Bounds on the strength of the ¹A₁ → ¹B₂ line of thiopyrylium

Thiopyrylium, C₅H₅S⁺, is the planar ring S–CH–CH–CH–CH–CH, numbered 1 to 6 in that order. The ring atoms lie on a circle in the yz plane, with z pointing from its centre to S1 and numbers increasing from +z towards +y, and outside bonds are radial. Its bonds, and their symmetric copies, are S1–C2 = 1.69, C2–C3 = 1.39, C3–C4 = 1.40 and C–H = 1.09 Å. Ĥ is the Coulomb Hamiltonian of 6 π electrons (44 more are frozen) in 6 orbitals: π₁² π₂² π₃² of Hartree–Fock (RHF) in cc-pVDZ, and the 3 virtual π combinations closest to the STO-3G space. Its rounded integrals define a finite-basis problem, not the continuum one. Energies are in mEh, with totals counted from E(RHF) = −589.526 Eh. The Fock levels are π₁ −734 (33% on S1), π₂ −587 (40% on S1), π₃ −575 (28% each on C2 and C6), π₄ −97 (29% on C4), π₅ 9 (28% each on C3 and C5) and π₆ 198 (30% on C4). Percentages are uncertified weights of orbitals on atoms and, below, of vectors in excitations i → a of the RHF determinant (only the largest are listed). The active orbitals are then relaxed to minimize the mean energy of the two states below (CASSCF), and keep their names.

ψ₀ is the lowest of 95 ¹A₁ states and ψ₁ the lowest of 80 ¹B₂ states (in C₂v), ω above it. Bound T = |⟨ψ₁|Σy|ψ₀⟩|, with the sum over electrons, in bohr, and this component's oscillator strength f = ⅔ωT² (ω in Eh), given sharp floors under the next level of each symmetry. The trial pairs φ₀, φ₁ start from the determinant with RHF's occupations and its best combination of single excitations (rank 0/1), and are improved by the Ritz method in their Krylov spaces. Bounds are rounded outwards. Widths are taken from the printed bounds; other table entries, intermediate steps and diagnostics use unrounded values.

As an exception, the bounds on f come from the printed ones on T and ω. The sines s₀ and s₁ and the margin e are rounded up, and the percentage after “at least” down.

ψ₁ is 52% π₃ → π₄ and 26% π₂ → π₅. The second levels, rounded down and proved by untimed Cholesky factorizations, are β = 164 for ¹A₁ (62% π₂ → π₄) and 228 for ¹B₂ (21% π₂ → π₅). Filling the highest eigenvalues of y in these orbitals, 2.57, 2.39 and 0, with 6 electrons gives ‖Σy‖ ≤ 10.0.

A trial state with mean energy E and spread σ is within an angle tan θ ≤ σ/(β − E) of its target; call the resulting sines s₀ and s₁. Let t = |⟨φ₁|Σy|φ₀⟩|, and let Δ_j = √(‖Σy φ_j‖² − t²) be the size of whatever else the operator makes of φ_j. Splitting each ψ along and across its φ, Cauchy–Schwarz puts T within e = s₁Δ₀ + s₀Δ₁ + s₀s₁‖Σy‖ of t cos θ₀ cos θ₁.

At Krylov 6, tan θ₀ ≤ 8.256/(164 + 65.87) and tan θ₁ ≤ 11.64/(228 − 110.30), so s₀ = 0.0359 and s₁ = 0.0985. There t = 0.6307, Δ₀ = 2.15 (58% π₂ → π₅ and 28% π₃ → π₄) and Δ₁ = 1.96 (27% π₃² → π₄² and 24% π₁ → π₄). So e = 0.0985×2.15 + 0.0359×1.96 + 0.0359×0.0985×10.0 ≈ 0.318, and T lies between 0.9945×0.6307 − e and 0.6307 + e, in [0.30, 0.95]. Temple's corrections σ²/(β − E) are 0.297 and 1.15, which put ω in [175.0, 176.5] about E₁ − E₀ = 176.18.
trial pair | dimensions | ms | t | Δ₀ | Δ₁ | s₀ | s₁ | T | ω | f
rank 0/1 | 1/4 | 0.2 | 0.9305 | 2.69 | 2.91 | 0.790 | 1.00 | [0, 14] | [−25879, 493] | ≤ 65
Krylov 2 | 2/2 | 0.2 | 0.7987 | 2.27 | 2.19 | 0.370 | 0.766 | [0, 6.2] | [46, 221] | [0, 5.7]
Krylov 4 | 4/4 | 0.5 | 0.7009 | 2.15 | 1.97 | 0.106 | 0.246 | [0, 1.7] | [169, 180] | [0, 0.35]
Krylov 6 | 6/6 | 0.7 | 0.6307 | 2.15 | 1.96 | 0.0359 | 0.0985 | [0.30, 0.95] | [175.0, 176.5] | [0.010, 0.107]
Krylov 8 | 8/8 | 1 | 0.5834 | 2.17 | 1.95 | 0.0134 | 0.0426 | [0.45, 0.71] | [175.79, 176.05] | [0.023, 0.060]
Krylov 12 | 12/12 | 1 | 0.5663 | 2.18 | 1.94 | 0.000752 | 0.00358 | [0.557, 0.576] | [175.978, 175.981] | [0.0363, 0.0390]
Krylov 16 | 16/16 | 2 | 0.5651 | 2.18 | 1.94 | 3.68×10⁻⁵ | 0.000651 | [0.5636, 0.5666] | [175.979, 175.980] | [0.03726, 0.03767]

At Krylov 16, 95% of e comes from the upper state's angle alone; the upper state is 118 below its β, and the lower one 230. T's interval, of first order in the errors, is 0.53% of its middle wide, while ω's, of second order, is 0.00057%. This space has no diffuse or outer correlating orbitals, so the real line can lie far from the model's. The starting pair gives f = 0.129, at least 242% too high.